Two-electron density-matrix bounds for cyanogen (NCCN), (10e, 10o)

The model geometry is linear, with these bond lengths in Å: C1–N1, C2–N2 1.15; C1–C2 1.38. H is the Coulomb Hamiltonian of 10 electrons in the 10 natural orbitals of a ¹Ag CASSCF/STO-3G solution, with 8 inner orbitals (4 ag, 4 b₁u) kept full. This finite model is defined by its integrals in double precision, and its lower bounds say nothing about the continuum.

Orbitals (D2h labels; main atomic weights):
1 (ag): σ(C1–C2); C 2p 52%, C 2s 48%
2 (b₂u), 3 (b₃u): π(C–N, C–C); C 2p 63%, N 2p 37%
4 (b₂g), 5 (b₃g): π(C–N); N 2p 63%, C 2p 37%
6 (b₂u), 7 (b₃u): π*(C–N); N 2p 63%, C 2p 37%
8 (b₂g), 9 (b₃g): π*(C–N, C–C); C 2p 63%, N 2p 37%
10 (b₁u): σ*(C1–C2); C 2s 70%, C 2p 27%

The determinant Φ with occupations |2222200000⟩ lies at −182.2177 hartree. E is H's lowest singlet eigenvalue, in millihartree (mEh) from there, and −E will be called the correlation energy. How closely does each positivity condition bound E, and what does it forbid?

Energy bounds are rounded outwards (lower ones down, upper ones up). The gaps and percentages that follow come from the printed numbers, and are rounded down where marked ≥.

⟨H⟩ is linear in the one- and two-electron density matrices (the moments), so its minimum under conditions that every state obeys is a lower bound, here certified in interval arithmetic. The minimizing moments are called the optimum. With annihilators a, occupations n = a†a and their total N, ⟨B†B⟩ ≥ 0 for any linear combination B of monomials aa (D), a†a† (Q) or a†a (G). For aaa (T1) or a†aa (T2), the three-electron terms cancel in ⟨B†B + BB†⟩ ≥ 0. The moments are spin-invariant, and obey the sum rules ⟨X(N − 10)⟩ = ⟨XS_z⟩ = 0 for X = 1 or a†a. So the 10 electrons form 15 singlet and 30 triplet pairs, as do the 10 holes. The 443 distinct moments fill blocks of these sizes.
operators | Ag | B₁g | B₂g | B₃g | Au | B₁u | B₂u | B₃u
D, Q, spin 0 | 14 | 8 | 4 | 4 | 8 | 9 | 4 | 4
D, Q, spin 1 | 4 | 8 | 4 | 4 | 8 | 9 | 4 | 4
G, spin 0 | 18 | 16 | 8 | 8 | 16 | 18 | 8 | 8
G, spin 1 | 18 | 16 | 8 | 8 | 16 | 18 | 8 | 8
T1, spin 1/2 | 33 | 32 | 50 | 50 | 32 | 33 | 50 | 50
T1, spin 3/2 | 12 | 16 | 16 | 16 | 16 | 12 | 16 | 16
T2, spin 1/2 | 100 | 96 | 152 | 152 | 96 | 100 | 152 | 152
T2, spin 3/2 | 45 | 48 | 66 | 66 | 48 | 45 | 66 | 66

H couples Φ by V = 163 mEh to a function with occupations |2211201100⟩ that lies Δ = 1345 above it, so those two alone reach about Δ/2 − √(V² + Δ²/4) = −19. Full CI (2,584 ¹Ag functions) gives a state Ψ with the leading weights |2222200000⟩ 0.841, |2211201100⟩ 0.018, |2122110010⟩ 0.018, |2221111000⟩ 0.016, |2222020000⟩ 0.014, |2220202000⟩ 0.014 and occupations 1.981, 1.937, 1.937, 1.902, 1.902, 0.105, 0.105, 0.057, 0.057, 0.019. Ψ proves E ≤ −216.92 and is numerically exact, so a lower bound's gap to that is its own slack. Among cheaper upper bounds, CISD (62 functions) gives −192, CISDT (282 functions) gives −193 and CISDTQ (900 functions) gives −215.42.

In the ladder, Pauli caps each spin orbital at one electron. An eigenvalue is the least value of a condition's mean square over B with coefficients of norm 1, and the last column has those below −10⁻⁵ of the next two conditions, at each optimum.
conditions | E ≥ | gap | gap over −E | seconds | eigenvalues
D | −5591 | 5374.08 | 2477% | 0.2 | Q −3.4, G −12
D+Pauli | −5298 | 5081.08 | 2342% | 0.2 | Q −1.0, G −5.6
DQ | −3301 | 3084.08 | 1422% | 0.3 | G −3.9, T1 −0.50
DG | −259.1 | 42.18 | 19% | 0.4 | Q −0.065, T1 −0.063
DQG | −250.5 | 33.58 | 15% | 0.4 | T1 −0.016, T2 −0.027
DQG+T1 | −233.01 | 16.09 | 7.4% | 1 | T2 −0.011
DQG+T2 | −220.20 | 3.28 | 1.5% | 5.6 | –
DQG+T1+T2 | −220.20 | 3.28 | 1.5% | 7.4 | –

D alone lets orbital 1 [σ(C1–C2)] hold 4.42 electrons, and Pauli closes 5.5% of the D gap.

The D+Pauli optimum violates Q, for example on orbital 1 [σ(C1–C2)]. For B = a†₁↑a†₁↓, B†B = (1−n₁↑)(1−n₁↓) = 1 − n₁↑ − n₁↓ + n₁↑n₁↓ has the mean 0.005 in Ψ, but −1.000 in that optimum. In all, Q closes 39% of the D+Pauli gap. Imposing this inequality alone gives E ≥ −5170, or 6.4% of the gain from Q.

The DQ optimum violates G, for example on orbitals 1 [σ(C1–C2)], 3 [π(C–N, C–C)], 4 [π(C–N)], 7 [π*(C–N)] and 10 [σ*(C1–C2)]. Take B₁ = a†₄↑a₁↓, B₂ = a†₃↑a₁₀↓ and B₃ = a†₇↑a₁₀↓.
rounded mean of | Ψ | DQ
B₁†B₁ = n₁↓(1−n₄↑) = n₁↓ − n₁↓n₄↑ | 0.048 | 0.204
B₂†B₂ = (1−n₃↑)n₁₀↓ = n₁₀↓ − n₃↑n₁₀↓ | 0.001 | 0.191
B₃†B₃ = (1−n₇↑)n₁₀↓ = n₁₀↓ − n₇↑n₁₀↓ | 0.008 | 0.111
B₁†B₂ = a†₁↓a₄↑a†₃↑a₁₀↓ = a†₁↓a†₃↑a₁₀↓a₄↑ | −0.001 | −0.302
B₁†B₃ = a†₁↓a₄↑a†₇↑a₁₀↓ = a†₁↓a†₇↑a₁₀↓a₄↑ | −0.003 | 0.250
B₂†B₃ = −n₁₀↓a†₇↑a₃↑ | 0.000 | 0.235
For B = B₁ + B₂ − B₃, the last column gives ⟨B†B⟩ = 0.204 + 0.191 + 0.111 − 2×0.302 − 2×0.250 − 2×0.235 = −1.068, against 0.061 in Ψ. In all, G closes 99% of the DQ gap. Imposing this 3×3 block alone gains next to nothing. All of G on these 5 orbitals gives E ≥ −3277, or 0.8% of the gain from G.

The DG optimum violates Q, for example on orbitals 1 [σ(C1–C2)], 4 [π(C–N)] and 7 [π*(C–N)]. Take B₁ = a†₇↑a†₇↓, B₂ = a†₄↑a†₄↓ and B₃ = a†₁↑a†₁↓.
rounded mean of | Ψ | DG
B₁†B₁ = (1−n₇↑)(1−n₇↓) = 1 − n₇↑ − n₇↓ + n₇↑n₇↓ | 0.919 | 0.921
B₂†B₂ = (1−n₄↑)(1−n₄↓) = 1 − n₄↑ − n₄↓ + n₄↑n₄↓ | 0.022 | 0.024
B₃†B₃ = (1−n₁↑)(1−n₁↓) = 1 − n₁↑ − n₁↓ + n₁↑n₁↓ | 0.005 | 0.006
B₁†B₂ = a₇↓a₇↑a†₄↑a†₄↓ = a†₄↑a†₄↓a₇↓a₇↑ | −0.123 | −0.151
B₁†B₃ = a₇↓a₇↑a†₁↑a†₁↓ = a†₁↑a†₁↓a₇↓a₇↑ | −0.014 | −0.093
B₂†B₃ = a₄↓a₄↑a†₁↑a†₁↓ = a†₁↑a†₁↓a₄↓a₄↑ | 0.003 | −0.004
For B = B₁ + 3B₂ + 3B₃, the last column gives ⟨B†B⟩ = 0.921 + 9×0.024 + 9×0.006 − 6×0.151 − 6×0.093 − 18×0.004 = −0.345, against 0.394 in Ψ. In all, Q closes 20% of the DG gap. Imposing this 3×3 block alone gives E ≥ −258.7, or 4.7% of the gain from Q. All of Q on these 3 orbitals gives E ≥ −258.7, or 4.7% of that gain.

The DQG optimum violates T1, for example on orbitals 1 [σ(C1–C2)], 9 [π*(C–N, C–C)] and 10 [σ*(C1–C2)]. Take B₁ = a₁₀↑a₉↓a₁↑ and B₂ = a₁₀↑a₉↑a₁↓ (braces are anticommutators).
rounded mean of | Ψ | DQG
{B₁†, B₁} = n₁↑n₉↓n₁₀↑ + (1−n₁↑)(1−n₉↓)(1−n₁₀↑) = 1 − n₁↑ − n₉↓ − n₁₀↑ + n₁↑n₉↓ + n₁↑n₁₀↑ + n₉↓n₁₀↑ | 0.0031 | 0.0004
{B₂†, B₂} = n₁↓n₉↑n₁₀↑ + (1−n₁↓)(1−n₉↑)(1−n₁₀↑) | 0.0025 | 0.0003
{B₁†, B₂} = [n₁₀↑ + (1−n₁₀↑)]a†₁↑a†₉↓a₉↑a₁↓ = a†₁↑a†₉↓a₉↑a₁↓ | 0.0004 | 0.0032
In the last column the cross term's size exceeds the Cauchy–Schwarz limit √(0.0004×0.0003) = 0.0003. For B = B₁ − B₂, ⟨B†B + BB†⟩ = 0.0004 + 0.0003 − 2×0.0032 = −0.0057, against 0.0048 in Ψ. In all, T1 closes 52% of the DQG gap. Imposing this 2×2 block alone gains next to nothing. All of T1 on these 3 orbitals gains next to nothing.

The DQG optimum violates T2, for example on orbitals 1 [σ(C1–C2)], 3 [π(C–N, C–C)], 8 [π*(C–N, C–C)] and 10 [σ*(C1–C2)]. Take B₁ = a†₈↓a₁₀↑a₃↑ and B₂ = a†₁₀↓a₁₀↑a₁↑.
rounded mean of | Ψ | DQG
{B₁†, B₁} = n₃↑(1−n₈↓)n₁₀↑ + (1−n₃↑)n₈↓(1−n₁₀↑) = n₈↓ − n₃↑n₈↓ + n₃↑n₁₀↑ − n₈↓n₁₀↑ | 0.018 | 0.020
{B₂†, B₂} = n₁↑n₁₀↑(1−n₁₀↓) + (1−n₁↑)(1−n₁₀↑)n₁₀↓ | 0.004 | 0.000
{B₁†, B₂} = −[n₁₀↑ + (1−n₁₀↑)]a†₃↑a†₁₀↓a₈↓a₁↑ = −a†₃↑a†₁₀↓a₈↓a₁↑ | −0.005 | −0.010
In the last column B₂ has a mean square of about zero, which by Cauchy–Schwarz leaves no room for such a cross term. For B = B₁ + 2B₂, ⟨B†B + BB†⟩ = 0.020 + 4×0.000 − 4×0.010 = −0.020, against 0.014 in Ψ. In all, T2 closes 90% of the DQG gap. Imposing this 2×2 block alone gives E ≥ −250.1, or 1.3% of the gain from T2. All of T2 on these 4 orbitals gives E ≥ −249.2, or 4.3% of that gain.

The DQG+T1 optimum violates T2, for example on orbitals 1 [σ(C1–C2)], 2, 3 [π(C–N, C–C)], 4 [π(C–N)], 7 [π*(C–N)], 8, 9 [π*(C–N, C–C)] and 10 [σ*(C1–C2)]. Take B₁ = a†₄↓a₇↑a₁↑, B₂ = a†₃↓a₈↑a₁↑, B₃ = a†₂↓a₉↑a₁↑ and B₄ = a†₁↓a₁₀↑a₁↑.
rounded mean of | Ψ | DQG+T1
{B₁†, B₁} = n₁↑(1−n₄↓)n₇↑ + (1−n₁↑)n₄↓(1−n₇↑) = n₄↓ − n₁↑n₄↓ + n₁↑n₇↑ − n₄↓n₇↑ | 0.03336 | 0.03338
{B₂†, B₂} = n₁↑(1−n₃↓)n₈↑ + (1−n₁↑)n₃↓(1−n₈↑) | 0.01860 | 0.02295
{B₃†, B₃} = n₁↑(1−n₂↓)n₉↑ + (1−n₁↑)n₂↓(1−n₉↑) | 0.01860 | 0.02295
{B₄†, B₄} = n₁↑(1−n₁↓)n₁₀↑ + (1−n₁↑)n₁↓(1−n₁₀↑) | 0.00431 | 0.00443
{B₁†, B₂} = −[n₁↑ + (1−n₁↑)]a†₃↓a†₇↑a₈↑a₄↓ = −a†₃↓a†₇↑a₈↑a₄↓ | 0.01596 | 0.01458
{B₁†, B₃} = −[n₁↑ + (1−n₁↑)]a†₂↓a†₇↑a₉↑a₄↓ = −a†₂↓a†₇↑a₉↑a₄↓ | 0.00779 | 0.00695
{B₁†, B₄} = −[n₁↑ + (1−n₁↑)]a†₁↓a†₇↑a₁₀↑a₄↓ = −a†₁↓a†₇↑a₁₀↑a₄↓ | −0.00769 | −0.00869
{B₂†, B₃} = −[n₁↑ + (1−n₁↑)]a†₂↓a†₈↑a₉↑a₃↓ = −a†₂↓a†₈↑a₉↑a₃↓ | 0.00524 | 0.00532
{B₂†, B₄} = −[n₁↑ + (1−n₁↑)]a†₁↓a†₈↑a₁₀↑a₃↓ = −a†₁↓a†₈↑a₁₀↑a₃↓ | −0.00530 | −0.00790
{B₃†, B₄} = −[n₁↑ + (1−n₁↑)]a†₁↓a†₉↑a₁₀↑a₂↓ = −a†₁↓a†₉↑a₁₀↑a₂↓ | −0.00530 | −0.00790
For B = B₁ + B₂ + 2B₃ + 7B₄, the last column gives ⟨B†B + BB†⟩ = 0.03338 + 0.02295 + 4×0.02295 + 49×0.00443 + 2×0.01458 + 4×0.00695 − 14×0.00869 + 4×0.00532 − 14×0.00790 − 28×0.00790 = −0.01002, against 0.09133 in Ψ. In all, T2 closes 80% of the DQG+T1 gap. Imposing this 4×4 block alone gains next to nothing. All of T2 on these 8 orbitals gives E ≥ −232.88, or 1.0% of the gain from T2.

The optima's moments, here and above, are uncertified. In this selection, n with no arrow counts both spins, and S is an orbital's spin.
rounded mean of | Ψ | DQG+T1+T2 | DQG+T1 | DQG | DQ
n₁ | 1.981 | 1.980 | 1.976 | 1.968 | 1.222
n₂, n₃ | 1.937 | 1.934 | 1.931 | 1.928 | 1.129
n₄, n₅ | 1.902 | 1.897 | 1.890 | 1.884 | 0.932
n₆, n₇ | 0.105 | 0.110 | 0.117 | 0.122 | 1.093
n₈, n₉ | 0.057 | 0.059 | 0.061 | 0.066 | 0.846
n₁₀ | 0.019 | 0.020 | 0.026 | 0.033 | 0.778
a†₇↑a†₇↓a₄↓a₄↑ | −0.123 | −0.125 | −0.120 | −0.149 | 0.109
a†₆↑a†₆↓a₂↓a₂↑ | −0.069 | −0.070 | −0.072 | −0.061 | −0.075
a†₁₀↑a†₁₀↓a₁↓a₁↑ | −0.063 | −0.063 | −0.063 | −0.075 | −0.096
S₂·S₅ | −0.015 | −0.015 | −0.011 | −0.007 | 0.205
S₆·S₉ | −0.015 | −0.015 | −0.011 | −0.010 | 0.258

So −220.20 ≤ E ≤ −216.92. CISD provably holds at least 192/250.5 ≥ 76.6% of the correlation energy by DQG, and 192/220.20 ≥ 87.1% by DQG+T1+T2.